Closed-walk bounds for the Γ-matrix Kitaev model on the pendant-spin hyperhoneycomb lattice, K = (1, 3, 3)

Spins 3/2, each with five anticommuting Hermitian matrices Γ that square to 1, sit on the infinite hyperhoneycomb lattice with one extra site hanging from every site. Its 3D cell has eight sites (A1 to A4, B1 to B4), and A2(0,1,0) is A2 shifted by (0,1,0) cells. Each cell's ten bonds form three symmetry classes:
class 1, K₁ = 1: A1–A3, A2–A4 (making dimers)
class 2, K₂ = 3: A1–A2, A1–A2(0,1,0), A3–A4(0,0,1), A3–A4(−1,0,1) (making chains)
class 3, K₃ = 3: A1–B1, A2–B3, A3–B4, A4–B2 (to the pendant sites, making dimers)
A site uses a different Γ for each of its bonds in H = Σ K ΓᵢΓⱼ. Bound the ground-state energy per site, e, without assuming a flux sector.

Bounds are rounded outwards (lower ones down, upper ones up). Gaps come from the printed bounds.

Kitaev's mapping turns H into free Majorana fermions with conserved bond signs uᵢⱼ = −uⱼᵢ = ±1. For the best signs, e = −⟨|ε|⟩/2, averaged over the eigenvalues ε of Mᵢⱼ = iKuᵢⱼ. Row sums show |ε| ≤ 10. The moments μₙ = ⟨εⁿ⟩ count closed walks, and odd loops cancel against their reverses. Let w₁, w₂, w₃, w₄, w₅ be the mean product of iu around these loops, from −1 (π flux) to 1:
w₁: A1–A2–A4–A3(1,0,−1)–A4(1,0,0)–A2(1,0,0)–A1(1,0,0)–A3(1,0,0)–A4(0,0,1)–A3, four decagons a cell
w₂: A1–A2–A4–A3(1,0,−1)–A4(1,0,0)–A2(1,0,0)–A1(1,0,0)–A2(1,1,0)–A4(1,1,0)–A3(1,1,−1)–A4(0,1,0)–A2(0,1,0), two dodecagons a cell
w₃: A1–A2–A4–A3(1,0,−1)–A4(1,0,0)–A3(2,0,−1)–A4(2,0,0)–A2(2,0,0)–A1(2,0,0)–A3(2,0,0)–A4(1,0,1)–A3(1,0,0)–A4(0,0,1)–A3, four 14-site loops a cell
w₄: A1–A2–A4–A3(1,0,−1)–A4(1,0,0)–A2(1,0,0)–A1(1,0,0)–A2(1,1,0)–A1(1,1,0)–A3(1,1,0)–A4(0,1,1)–A3(0,1,0)–A1(0,1,0)–A2(0,1,0), four 14-site loops a cell
w₅: A1–A2–A4–A3(1,0,−1)–A1(1,0,−1)–A2(1,1,−1)–A1(1,1,−1)–A3(1,1,−1)–A4(1,1,0)–A2(1,1,0)–A1(1,0,0)–A3(1,0,0)–A4(0,0,1)–A3, four 14-site loops a cell
With ΣK² = 28 at A1 and 9 at B1,
  μ₂ = 37/2
  μ₄ = 1405/2
  μ₆ = 32063
  μ₈ = 3142837/2
  μ₁₀ = 160310557/2 + 7290w₁
  μ₁₂ = 4198249049 + 1942056w₁ + 39366w₂
  μ₁₄ = 448278922765/2 + 303516234w₁ + 11941020w₂ + 826686w₃ + 826686w₄ + 91854w₅

Cauchy–Schwarz gives e ≥ −√μ₂/2 ≥ −2.1506. An even polynomial that touches t = |ε| from above at 5/2 and 7 uses more:
  527975 + 119751t² − 2048t⁴ + 16t⁶ − 480130t = (2t − 5)²(t − 7)²(431 + 76t + 4t²) ≥ 0.
Averaging gives 480130⟨|ε|⟩ ≤ 3635313/2 for any flux. So e ≥ −3635313/1920520 > −1.8929.

For a trial sector, take u = 1 along each bond as listed, but −1 on A2–A4, repeated in every cell. Then w₁ = 1, w₂ = 1, w₃ = 1, w₄ = 1 and w₅ = 1, and this sector has μ₄ = 1405/2 and μ₆ = 32063. Hölder's inequality gives e ≤ −√(μ₂³/μ₄)/2 ≤ −1.5010, and polynomials under |ε| of degree 8, 12, 16, 20 and 32 give −1.6864, −1.7620, −1.7987, −1.8182 and −1.8357. An uncertified band sum is −1.8387.

Any even polynomial above |ε| on [0, 10] bounds e from below once every loop is given its worst flux. A linear program picks one of each degree, and Sturm's theorem checks it. The last two columns describe the uncertified optimum, and unlike the others use that two loops' signs can fix a third's.
degree | loop types | e ≥ | relative gap to −1.8357 | touches at t | w₁, w₂, w₃, w₄
2 | 0 | −2.1506 | 17% | 4.3 | –
4 | 0 | −2.0369 | 11% | 3.8, 10.0 | –
6 | 0 | −1.8922 | 3.1% | 2.4, 6.9 | –
8 | 0 | −1.8795 | 2.4% | 2.3, 6.7, 10.0 | –
10 | 1 | −1.8543 | 1.0% | 1.9, 5.3, 7.3 | 1
12 | 2 | −1.8512 | 0.84% | 1.8, 5.1, 7.2, 10.0 | 0, −1
14 | 5 | −1.8445 | 0.48% | 1.7, 4.2, 6.4, 7.5 | 1, 1, 1, 1
16 | 7 | −1.8434 | 0.42% | 1.6, 4.1, 6.3, 7.5, 10.0 | 1, 1, 1, 1
18 | 18 | −1.8411 | 0.29% | 1.5, 3.5, 5.5, 7.0, 7.7 | 1, 1, 1, 1
20 | 35 | −1.8407 | 0.27% | 1.5, 3.4, 5.4, 6.9, 7.7, 10.0 | 1, 1, 1, 1

The best lower bound is the table's entry for degree 20, from a separate polynomial that isn't printed. So −1.8407 ≤ e ≤ −1.8357. The 0.005 between the bounds is too wide for this energy argument to fix the sign of w₁, w₂ or w₃. Only w₁, w₂ and w₃ were tested in this way.